Temple's bound with a proved gap for a 13-site piece of the square lattice in the Hubbard model

The sites, with one orbital each, lie on a square grid:

 1   2   3
 4   5   6   7   8
     9  10  11
        12  13

The 17 nearest-neighbour bonds are 1–2–3, 4–5–6–7–8, 9–10–11, 12–13, 1–4, 2–5, 3–6, 5–9, 6–10, 7–11, 10–12 and 11–13. The Hamiltonian is H = −t Σ hᵢⱼ + U Σ nᵢ↑nᵢ↓, where hᵢⱼ = Σσ (c†ᵢσ cⱼσ + h.c.) hops along a bond. Here t = 1 and U = 3, so energies are in units of t.

With six electrons and total spin 0, this finite lattice model has 26,026 multiplets, with energies E₀ ≤ E₁ ≤ …. We bound E₀ from both sides, using only products of the Hamiltonian with vectors.

Bounds are rounded outwards: lower ones (including Temple's ρ) down, and upper ones (the mean energies) up. Differences and percentages come from the printed numbers.

Temple's inequality says that a state with mean energy m and variance σ² gives E₀ ≥ m − σ²/(ρ − m), provided that m < ρ ≤ E₁. It follows from ⟨(H − E₀)(H − ρ)⟩ ≥ 0. A Ritz value for E₁ is an upper bound, so it can't serve as ρ. But the repulsion is positive, so no level Eⱼ falls as U grows, and at U = 0 all are known. The one-electron levels are ±2.9567, ±2.1552, ±1.3433, ±1.0653, ±0.8206 and 0 (three times). Listing their occupations from the lowest up, the free singlets begin:

level | occupations | energy
E₀ | 222 | −12.9104
E₁ | 2211 | −12.6324
E₂ | 22101 | −12.3877
E₃ | 2202 | −12.3544
E₄ | 22011 | −12.1097
E₅ | 22002 | −11.8650
E₆ | 2121 | −11.8205
E₇ | 21201 | −11.5758
E₈–E₁₀ | 221001, 2210001, 22100001 | −11.5671
E₁₁ | 2112 | −11.5425
E₁₂–E₁₃ | 21111 | −11.2978
E₁₄–E₁₆ | 220101, 2201001, 22010001 | −11.2891
E₁₇ | 21102 | −11.0531
E₁₈–E₂₀ | 220011, 2200101, 22001001 | −11.0444
E₂₁ | 21021 | −11.0198
E₂₂ | 1221 | −11.0190
E₂₃ | 21012 | −10.7751
E₂₄ | 12201 | −10.7743
E₂₅–E₂₇ | 212001, 2120001, 21200001 | −10.7552
E₂₈ | 221000001 | −10.7465
E₂₉ | 1212 | −10.7410
E₃₀ | 2022 | −10.7306
E₃₁ | 2210000001 | −10.5018

The free E₁ gives ρ = −12.633, but at U = 3 the best trial state has m = −11.4084003, which is above it. So start from E₃₁ ≥ −10.502 and raise U in steps, with the start and the steps planned from the numerical low spectrum up to the final U. Eⱼ ≥ x means that at most j levels lie below x, so finding i of them in a window under x leaves at most j − i below the window, there and at all larger U. Residuals verify each value to 10⁻⁴ (2.7 s in all, without the planning).

U | known | eigenvalues found below that | conclusion
0.25 | E₃₁ ≥ −10.502 | −10.5275, −10.5473, −10.5517, −10.5603, −10.5679, −10.5702, −10.5734, −10.5950 | E₂₃ ≥ −10.596
0.55 | E₂₃ ≥ −10.596 | −10.6162, −10.6250, −10.6308, −10.6581, −10.6763, −10.6856, −10.8076, −10.8562, −10.8978, −10.9275, −10.9414 | E₁₂ ≥ −10.942
0.8 | E₁₂ ≥ −10.942 | −10.9762, −10.9918, −11.0248, −11.0426, −11.0497 | E₇ ≥ −11.050
1.1 | E₇ ≥ −11.050 | −11.0636, −11.0974 | E₅ ≥ −11.098
1.7 | E₅ ≥ −11.098 | −11.1125 | E₄ ≥ −11.113
2.1 | E₄ ≥ −11.113 | −11.1252, −11.2014 | E₂ ≥ −11.202
2.7 | E₂ ≥ −11.202 | −11.2184 | E₁ ≥ −11.219

So ρ = −11.219 is valid at U = 3, whereas such a chain from E₁₇ or E₂₃ is estimated to end near −11.37. The trial states are Lanczos vectors grown from the free ground singlet, which has Σ⟨nᵢ↑nᵢ↓⟩ = 0.02374 + 0.05394 + 0.02033 + 0.02714 + 0.08019 + 0.08673 + 0.16907 + 0.03120 + 0.01824 + 0.09381 + 0.05285 + 0.07124 + 0.04109 = 0.76957, and so m ≈ −12.9104 + 3×0.76957. The tridiagonal matrix begins with −10.60, −3.57, −0.39, 1.11, 3.38 on its diagonal and 2.16, 3.55, 5.86, 6.59 beside it. Lehmann's bound is Temple's for the vector of the same Krylov space that makes it highest. Widths are shares of the 0.807 that m gains in all.

Lanczos steps | m ≥ E₀ | σ² | ρ − m | Temple | width | Lehmann | width
0 | −10.601 | 4.65 | −0.618 | no bound | – | no bound | –
1 | −11.210 | 0.929 | −0.009 | no bound | – | no bound | –
2 | −11.307 | 0.347 | 0.088 | −15.3 | 495% | −14.31 | 372%
3 | −11.346 | 0.187 | 0.127 | −12.82 | 183% | −12.24 | 111%
4 | −11.365 | 0.121 | 0.146 | −12.20 | 103% | −11.77 | 50%
6 | −11.387 | 0.0537 | 0.168 | −11.71 | 40% | −11.51 | 15%
8 | −11.3999 | 0.0288 | 0.1809 | −11.56 | 20% | −11.448 | 6.0%
10 | −11.405 | 0.00999 | 0.186 | −11.459 | 6.7% | −11.424 | 2.4%
12 | −11.4071 | 0.00367 | 0.1881 | −11.427 | 2.5% | −11.4139 | 0.84%
15 | −11.4080 | 0.000878 | 0.1890 | −11.4127 | 0.58% | −11.4097 | 0.21%
20 | −11.40830 | 0.000243 | 0.18930 | −11.4096 | 0.16% | −11.40853 | 0.029%
25 | −11.408394 | 0.000023 | 0.189394 | −11.40852 | 0.016% | −11.408430 | 0.0045%
30 | −11.4084003 | 0.00000184 | 0.1894003 | −11.408411 | 0.0013% | −11.408404 | 0.00046%

Taking E₀ ≈ −11.4084003, after eight steps the upper bound is off by 0.0085 and Temple's by 0.15. The inequality allows the admixed states to sit at ρ, 0.189 above E₀, while their typical excitation energy σ²/(m − E₀) is 0.0288/0.0085 ≈ 3.4. The numerical E₁ ≈ −11.120 in place of ρ would narrow Temple's last bracket by a factor of 1.52. Temple's last bound is −11.408411, and Lehmann's best gives −11.408404 ≤ E₀ ≤ −11.4084003. This singlet is nondegenerate, with the next at least 0.1894003 higher.